Three-index conditions on a few orbitals: HCP⁺, (7e, 8o)

The model geometry is linear, with these bond lengths in Å: C–P 1.60; C–H 1.10. H is the Coulomb Hamiltonian of 7 electrons in the 8 natural orbitals of a ²B₂ CASSCF/def2-SVP solution, with 7 inner orbitals (5 a₁, 1 b₁, 1 b₂) kept full. This finite model is defined by its integrals in double precision, and its lower bounds say nothing about the continuum.

Orbitals (C2v labels; main atomic weights):
1 (a₁): σ(C–H); C 2p 49%, H 1s 34%
2 (a₁): σ(C–P); C 2s 44%, P 3p 41%
3 (b₁): π(C–P); C 2p 52%, P 3p 47%
4 (b₂): π(C–P); C 2p 55%, P 3p 44%
5 (b₁): π*(C–P); P 3p 51%, C 2p 47%
6 (b₂): π*(C–P); P 3p 53%, C 2p 43%
7 (a₁): σ*(C–P, C–H); C 2s 39%, P 3p 32%
8 (a₁): σ*(C–P, C–H); H 1s 42%, C 2p 35%

The determinant Φ with occupations |22210000⟩ and unpaired spins up lies at −378.6352 hartree. E is H's lowest doublet eigenvalue, in millihartree (mEh) from there, and −E will be called the correlation energy. On which orbitals must T1 and T2′ be imposed to mend the DQG lower bound?

Energy bounds are rounded outwards (lower ones down, upper ones up). The gaps and percentages that follow come from the printed numbers.

⟨H⟩ is linear in the one- and two-electron density matrices (the moments), so its minimum under conditions that every state obeys is a lower bound, here certified in interval arithmetic. The minimizing moments are called the optimum. With annihilators a, occupations n = a†a and their total N, ⟨B†B⟩ ≥ 0 for any linear combination B of monomials aa (D), a†a† (Q) or a†a (G). For aaa (T1) or a†aa (T2), the three-electron terms cancel in ⟨B†B + BB†⟩ ≥ 0. T2′ is ⟨B†B + CC†⟩ ≥ 0, where C is of type a†aa and B adds single annihilators to it. With S_z = S = 1/2, the sum rules are ⟨X(N↑ − 4)⟩ = ⟨X(N↓ − 3)⟩ = ⟨XS₊⟩ = 0 for X = 1 or a†a.

Full CI (588 ²B₂ functions) gives a state Ψ with the leading weights |22210000⟩ 0.921, |22012000⟩ 0.025, |22101100⟩ 0.017, |21111010⟩ 0.0077, |21200110⟩ 0.0041, |02210002⟩ 0.0033 and occupations 1.976, 1.973, 1.915, 0.977, 0.086, 0.030, 0.027, 0.018. Another doublet lies only about 1.5 mEh higher, so an optimum may resemble a mixture of states more than Ψ. Ψ proves E ≤ −105.799 and is numerically exact, so a lower bound's gap to that is its own slack. DQG gives E ≥ −128.3 in 0.5 s, a gap of 22.501 mEh, or 21% of the correlation energy.

Restricted to k orbitals, T1 and T2′ are matrices with one row for each operator, or C(2k,3) + 2k C(2k,2) + 2k rows. The DQG optimum, with (uncertified) occupations 1.964, 1.960, 1.509, 1.368, 0.077, 0.063, 0.036, 0.024, violates them by over 10⁻⁵ on 11 of the 28 pairs, 49 of the 56 triples and 70 of the 70 quadruples of orbitals. An eigenvalue is the least value of a condition's mean square over B with coefficients of norm 1. Each line below adds the conditions on one of the most violated sets to DQG, or on all sets of a size at once, as separate matrices.
orbitals | rows | lowest eigenvalue | E ≥ | DQG gap closed
{3,5} | 32 | −0.0048 | −128.3 | 0%
{4,6} | 32 | −0.0033 | −128.3 | 0%
{3,4,5} | 116 | −0.0084 | −128.3 | 0%
{3,4,6} | 116 | −0.0084 | −128.3 | 0%
{2,3,5} | 116 | −0.0058 | −128.3 | 0%
{3,4,5,6} | 288 | −0.014 | −126.2 | 9.3%
{1,2,7,8} | 288 | −0.011 | −123.31 | 22%
{2,4,6,7} | 288 | −0.0096 | −127.1 | 5.3%
{2,3,5,7} | 288 | −0.0094 | −127.2 | 4.9%
all pairs | 896 | – | −128.2 | 0.4%
all triples | 6496 | – | −126.7 | 7.1%

Now grow the best of those quadruples, 1 [σ(C–H)], 2 [σ(C–P)] and 7, 8 [σ*(C–P, C–H)], by adding each time the orbital that exposes the lowest eigenvalue. The DQG optimum violates T1 on the set. Take B₁ = a₈↑a₇↑a₂↑ and B₂ = a₈↑a₇↑a₁↑ (braces are anticommutators).
rounded mean of | Ψ | DQG
{B₁†, B₁} = n₂↑n₇↑n₈↑ + (1−n₂↑)(1−n₇↑)(1−n₈↑) = 1 − n₂↑ − n₇↑ − n₈↑ + n₂↑n₇↑ + n₂↑n₈↑ + n₇↑n₈↑ | 0.0036 | 0.0074
{B₂†, B₂} = n₁↑n₇↑n₈↑ + (1−n₁↑)(1−n₇↑)(1−n₈↑) | 0.0013 | 0.0005
{B₁†, B₂} = [n₇↑n₈↑ − (1−n₇↑)(1−n₈↑)]a†₂↑a₁↑ = −(1 − n₇↑ − n₈↑)a†₂↑a₁↑ | 0.0018 | 0.0049
In the last column the cross term's size exceeds the Cauchy–Schwarz limit √(0.0074×0.0005) = 0.0019. For B = B₁ − 2B₂, ⟨B†B + BB†⟩ = 0.0074 + 4×0.0005 − 4×0.0049 = −0.0102, against 0.0016 in Ψ.
The DQG optimum violates T2′ on the set. Take B₁ = a†₂↓a₇↓a₁↓ and B₂ = a†₂↓a₈↓a₁↓.
rounded mean of | Ψ | DQG
{B₁†, B₁} = n₁↓(1−n₂↓)n₇↓ + (1−n₁↓)n₂↓(1−n₇↓) = n₂↓ − n₁↓n₂↓ + n₁↓n₇↓ − n₂↓n₇↓ | 0.0176 | 0.0115
{B₂†, B₂} = n₁↓(1−n₂↓)n₈↓ + (1−n₁↓)n₂↓(1−n₈↓) | 0.0058 | −0.0002
{B₁†, B₂} = [n₁↓(1−n₂↓) − (1−n₁↓)n₂↓]a†₇↓a₈↓ = (n₁↓ − n₂↓)a†₇↓a₈↓ | 0.0054 | 0.0055
The last column's −0.0002 for B₂ is already impossible, and the cross term makes it worse. For B = B₁ − 2B₂, ⟨B†B + BB†⟩ = 0.0115 − 4×0.0002 − 4×0.0055 = −0.0113, against 0.0192 in Ψ. With 288 rows on {1,2,7,8} (0.6 s), E ≥ −123.31: 22% of the DQG gap is closed.

Adding orbital 3, 4, 5 or 6 would expose an eigenvalue of −0.0038, −0.0035, −0.0043 or −0.0027, so 5 [π*(C–P)] is next. The previous optimum violates T1 on the enlarged set. For B = a₈↓a₅↑a₁↓, {B†, B} = n₁↓n₅↑n₈↓ + (1−n₁↓)(1−n₅↑)(1−n₈↓) = 1 − n₁↓ − n₅↑ − n₈↓ + n₁↓n₅↑ + n₁↓n₈↓ + n₅↑n₈↓ has the mean 0.005 in Ψ, but −0.002 in that optimum.
The previous optimum violates T2′ on the enlarged set. Take B₁ = a†₇↓a₅↑a₂↑, B₂ = a†₅↓a₈↑a₂↑, B₃ = a†₅↓a₇↑a₁↑ and B₄ = a†₅↓a₇↑a₂↑, with {B₁†, B₃} = 0.
rounded mean of | Ψ | optimum
{B₁†, B₁} = n₂↑n₅↑(1−n₇↓) + (1−n₂↑)(1−n₅↑)n₇↓ = n₇↓ + n₂↑n₅↑ − n₂↑n₇↓ − n₅↑n₇↓ | 0.03617 | 0.03646
{B₂†, B₂} = n₂↑(1−n₅↓)n₈↑ + (1−n₂↑)n₅↓(1−n₈↑) | 0.00985 | 0.01098
{B₃†, B₃} = n₁↑(1−n₅↓)n₇↑ + (1−n₁↑)n₅↓(1−n₇↑) | 0.00683 | 0.00749
{B₄†, B₄} = n₂↑(1−n₅↓)n₇↑ + (1−n₂↑)n₅↓(1−n₇↑) | 0.00575 | 0.00286
{B₁†, B₂} = [n₂↑ + (1−n₂↑)]a†₅↑a†₅↓a₈↑a₇↓ = a†₅↑a†₅↓a₈↑a₇↓ | −0.00039 | −0.00026
{B₁†, B₄} = −[n₂↑ + (1−n₂↑)]a†₅↑a†₅↓a₇↓a₇↑ = −a†₅↑a†₅↓a₇↓a₇↑ | −0.00455 | −0.00688
{B₂†, B₃} = [(1−n₅↓) + n₅↓]a†₂↑a†₈↑a₇↑a₁↑ = a†₂↑a†₈↑a₇↑a₁↑ | 0.00508 | 0.00624
{B₂†, B₄} = [n₂↑(1−n₅↓) − (1−n₂↑)n₅↓]a†₈↑a₇↑ = (n₂↑ − n₅↓)a†₈↑a₇↑ | −0.00361 | −0.00241
{B₃†, B₄} = [(1−n₅↓)n₇↑ − n₅↓(1−n₇↑)]a†₁↑a₂↑ = −(n₅↓ − n₇↑)a†₁↑a₂↑ | 0.00022 | 0.00173
For B = B₁ + 2B₂ − 2B₃ + 4B₄, the last column gives ⟨B†B + BB†⟩ = 0.03646 + 4×0.01098 + 4×0.00749 + 16×0.00286 − 4×0.00026 − 8×0.00688 − 8×0.00624 − 16×0.00241 − 16×0.00173 = −0.01614, against 0.05501 in Ψ. With 580 rows on {1,2,5,7,8} (0.9 s), E ≥ −122.88: 24% of the DQG gap is closed.

Adding orbital 3, 4 or 6 would expose an eigenvalue of −0.011, −0.0044 or −0.0046, so 3 [π(C–P)] is next. The previous optimum violates T1 on the enlarged set. For B = a₅↑a₃↓a₃↑, {B†, B} = n₃↑n₃↓n₅↑ + (1−n₃↑)(1−n₃↓)(1−n₅↑) = 1 − n₃↑ − n₃↓ − n₅↑ + n₃↑n₃↓ + n₃↑n₅↑ + n₃↓n₅↑ has the mean 0.002 in Ψ, but −0.006 in that optimum.
The previous optimum violates T2′ on the enlarged set. Take B₁ = a†₅↓a₃↑a₂↑, B₂ = a†₃↓a₃↑a₂↑ and B₃ = a†₂↓a₅↑a₃↑.
rounded mean of | Ψ | optimum
{B₁†, B₁} = n₂↑n₃↑(1−n₅↓) + (1−n₂↑)(1−n₃↑)n₅↓ = n₅↓ + n₂↑n₃↑ − n₂↑n₅↓ − n₃↑n₅↓ | 0.9378 | 0.9461
{B₂†, B₂} = n₂↑n₃↑(1−n₃↓) + (1−n₂↑)(1−n₃↑)n₃↓ | 0.0152 | 0.4265
{B₃†, B₃} = (1−n₂↓)n₃↑n₅↑ + n₂↓(1−n₃↑)(1−n₅↑) | 0.0019 | 0.0018
{B₁†, B₂} = −[n₂↑n₃↑ − (1−n₂↑)(1−n₃↑)]a†₃↓a₅↓ = (1 − n₂↑ − n₃↑)a†₃↓a₅↓ | 0.0057 | 0.0061
{B₁†, B₃} = [n₃↑ + (1−n₃↑)]a†₂↑a†₂↓a₅↓a₅↑ = a†₂↑a†₂↓a₅↓a₅↑ | −0.0242 | −0.0375
{B₂†, B₃} = −[n₃↑ + (1−n₃↑)]a†₂↑a†₂↓a₅↑a₃↓ = −a†₂↑a†₂↓a₅↑a₃↓ | −0.0005 | −0.0275
For B = B₁ + B₂ + 16B₃, the last column gives ⟨B†B + BB†⟩ = 0.9461 + 0.4265 + 256×0.0018 + 2×0.0061 − 32×0.0375 − 32×0.0275 = −0.2344, against 0.6604 in Ψ. With 1,024 rows on {1,2,3,5,7,8} (1.9 s), E ≥ −119.43: 39% of the DQG gap is closed.

Adding orbital 4 or 6 would expose an eigenvalue of −0.0058 or −0.0049, so 4 [π(C–P)] is next. With 1,652 rows on {1,2,3,4,5,7,8} (2.7 s), E ≥ −117.47: 48% of the DQG gap is closed.

Orbital 6 [π*(C–P)] comes last. With 2,496 rows on {1,2,3,4,5,6,7,8} (6.4 s), E ≥ −106.732: 96% of the DQG gap is closed, and 0.933 mEh (0.88% of the correlation energy) is left.

So 7 of the 8 orbitals, with 66% of the rows, bring 50% of what all 8 gain.